Seven strictly correlated dipoles in a dome-shaped dot

In the continuous plane, seven dipoles have a density ρ ∝ √(1 − r²/4) for r < 2. Pairs at distance d repel with w = 1/d³. V is the least mean repulsion of any plan, a joint distribution of the 7 positions with density ρ.

Bounds on V are rounded outwards (lower ones down, upper ones up), and percentages come from the printed numbers unless stated otherwise.

A first bound uses only ∫r²ρ = 7·1.6 = 11.2. As Σ_{i<j} d² = 7Σ|r_i|² − |Σr_i|², the mean d² of the 21 pairs is at most (1/3)·11.2 ≈ 3.73, and since w is falling and convex in d², V is at least 21 times w at that d²: V ≥ 2.91.

Upper bounds. The mean number N(r) within r is 1, 2, … at r = 0.625, 0.897, 1.12, 1.31, 1.50, 1.70. Cut ρ into 1400 thin annuli of equal weight, deal them into 200 equally likely configurations, optimize each one's angles and rotate it at random. Placing dipoles at N(r) = t, 1 + t, 2 + t, … for 0 < t < 1 gives V ≤ 6.483, the zigzag t, 2 − t, 2 + t, 4 − t, 4 + t, … gives 6.262, and annealing the deal gives 6.189 (4 s).

Lower bounds. Suppose w ≥ g = u(r) + u(r′) + Σ_{l≤L} K_l(r, r′) cos lθ at all radii and mutual angles θ, where each kernel K_l is positive semidefinite. Summed over all pairs and self-pairs, its term is a sum of squared multipole moments, which average at least those of ρ (zero for l > 0). So V ≥ 6∫ρu + ½∬ρρK₀ − ½Σ∫ρK_l(r, r). A semidefinite program finds g in 18 radial splines, and interval arithmetic checks it everywhere, lowering it slightly where needed. Gaps to the best plan are relative to its repulsion:
L | unknowns | V ≥ | gap | time | g at r = r′ = 1.2
0 | 171 | 2.559 | 59% | 5 s | 0.072
1 | 342 | 4.647 | 25% | 7 s | 0.198 + 0.214 cos θ
2 | 513 | 5.677 | 8.3% | 7 s | 0.357 + 0.465 cos θ + 0.181 cos 2θ
3 | 684 | 6.073 | 1.9% | 7 s | 0.492 + 0.670 cos θ + 0.332 cos 2θ + 0.100 cos 3θ
4 | 855 | 6.138 | 0.82% | 6 s | 0.558 + 0.769 cos θ + 0.407 cos 2θ + 0.154 cos 3θ + 0.031 cos 4θ
6 | 1197 | 6.140 | 0.79% | 11 s | 0.557 + 0.769 cos θ + 0.407 cos 2θ + 0.154 cos 3θ + 0.031 cos 4θ
8 | 1539 | no gain | 0.79% | 16 s | 0.559 + 0.770 cos θ + 0.408 cos 2θ + 0.156 cos 3θ + 0.032 cos 4θ + 0.001 cos 6θ + 0.001 cos 7θ
12 | 2223 | 6.141 | 0.78% | 23 s | 0.558 + 0.769 cos θ + 0.407 cos 2θ + 0.155 cos 3θ + 0.032 cos 4θ + 0.001 cos 6θ + 0.001 cos 7θ
Terms of g under 0.0005 in size are left out.

So 6.141 ≤ V ≤ 6.189. What follows is uncertified. In the best plan, multipole fluctuations account for 5% of the unrounded gap (l = 0), 15% (l = 1), 19% (l = 2), 3% (l = 3), 10% (l = 4) and 2% (l = 5). The rest is any other l, w − g on the plan's pairs, and discretization.

The bound's derivative approximates the Kantorovich potential v = δV/δρ; a trap −v would balance the repulsion. The last three columns are averages over the best plan, for a dipole at r and for the count within r:
r | N(r) | ρ | v − v(1.9) | outward force | distance to nearest neighbour | count's variance
0.28 | 0.20 | 0.83 | 3.50 | 0.78 | 1.2 | 0.16
0.48 | 0.60 | 0.81 | 3.29 | 1.3 | 1.2 | 0.24
0.7 | 1.25 | 0.78 | 2.87 | 2.4 | 1.2 | 0.18
0.87 | 1.89 | 0.75 | 2.45 | 2.6 | 1.2 | 0.47
1 | 2.45 | 0.72 | 2.09 | 2.6 | 1.2 | 0.33
1.2 | 3.42 | 0.67 | 1.53 | 2.8 | 1.2 | 0.24
1.3 | 3.93 | 0.63 | 1.26 | 2.7 | 1.2 | 0.19
1.4 | 4.45 | 0.60 | 1.00 | 2.5 | 1.2 | 0.44
1.5 | 4.97 | 0.55 | 0.763 | 2.3 | 1.2 | 0.51
1.7 | 5.98 | 0.44 | 0.341 | 2.0 | 1.3 | 0.02
1.8 | 6.42 | 0.36 | 0.162 | 1.8 | 1.3 | 0.24
1.9 | 6.79 | 0.26 | 0 | 1.6 | 1.3 | 0.17

How closely the rounded series for g follow w at r = r′ = 1.2 (rounded and not yet lowered, they can slightly exceed it):
θ | w | L = 1 | L = 2 | L = 4 | L = 12
15° | 32.529 | 0.405 | 0.963 | 1.778 | 1.779
30° | 4.172 | 0.383 | 0.850 | 1.412 | 1.410
45° | 1.291 | 0.349 | 0.686 | 0.962 | 0.961
60° | 0.579 | 0.305 | 0.499 | 0.570 | 0.570
75° | 0.321 | 0.253 | 0.321 | 0.311 | 0.310
90° | 0.205 | 0.198 | 0.176 | 0.182 | 0.182
105° | 0.145 | 0.143 | 0.080 | 0.131 | 0.133
120° | 0.111 | 0.091 | 0.034 | 0.109 | 0.110
150° | 0.080 | 0.013 | 0.045 | 0.080 | 0.079
180° | 0.072 | −0.016 | 0.073 | 0.073 | 0.073

Each program's dual is a relaxed pair distribution. In any plan 7 + 2⟨Σ_{i<j} cos lθ⟩ is a mean square, but these distributions need to keep it nonnegative only for l ≤ L:
l | L = 1 | L = 2 | L = 4 | L = 12 | plan
1 | 0.2 | 0.9 | 0.3 | 0.3 | 0.3
2 | −30 | 0.7 | 1.7 | 1.8 | 1.9
3 | 23 | −21 | 0.5 | 0.4 | 0.4
4 | 33 | 29 | 0.7 | 0.9 | 1.7
5 | −12 | 10 | 9 | 9 | 8
6 | −9 | 25 | 18 | 20 | 15

Some of the plan's configurations, as radii and angles from the outermost, with their repulsion before rounding:
1.9 at 0°, 1.4 at 178°, 1.4 at 245°, 1.2 at 113°, 1.1 at 311°, 0.94 at 42°, 0.20 at 206°: repulsion 6.27
1.8 at 0°, 1.5 at 177°, 1.4 at 245°, 1.2 at 112°, 0.98 at 310°, 0.86 at 44°, 0.34 at 190°: repulsion 6.26
1.8 at 0°, 1.6 at 171°, 1.5 at 243°, 1.1 at 109°, 1.0 at 306°, 0.74 at 37°, 0.44 at 203°: repulsion 6.19
1.7 at 0°, 1.7 at 169°, 1.5 at 243°, 1.2 at 108°, 0.98 at 303°, 0.68 at 39°, 0.52 at 196°: repulsion 6.14
1.8 at 0°, 1.6 at 173°, 1.5 at 288°, 1.3 at 61°, 0.85 at 228°, 0.69 at 126°, 0.59 at 344°: repulsion 6.08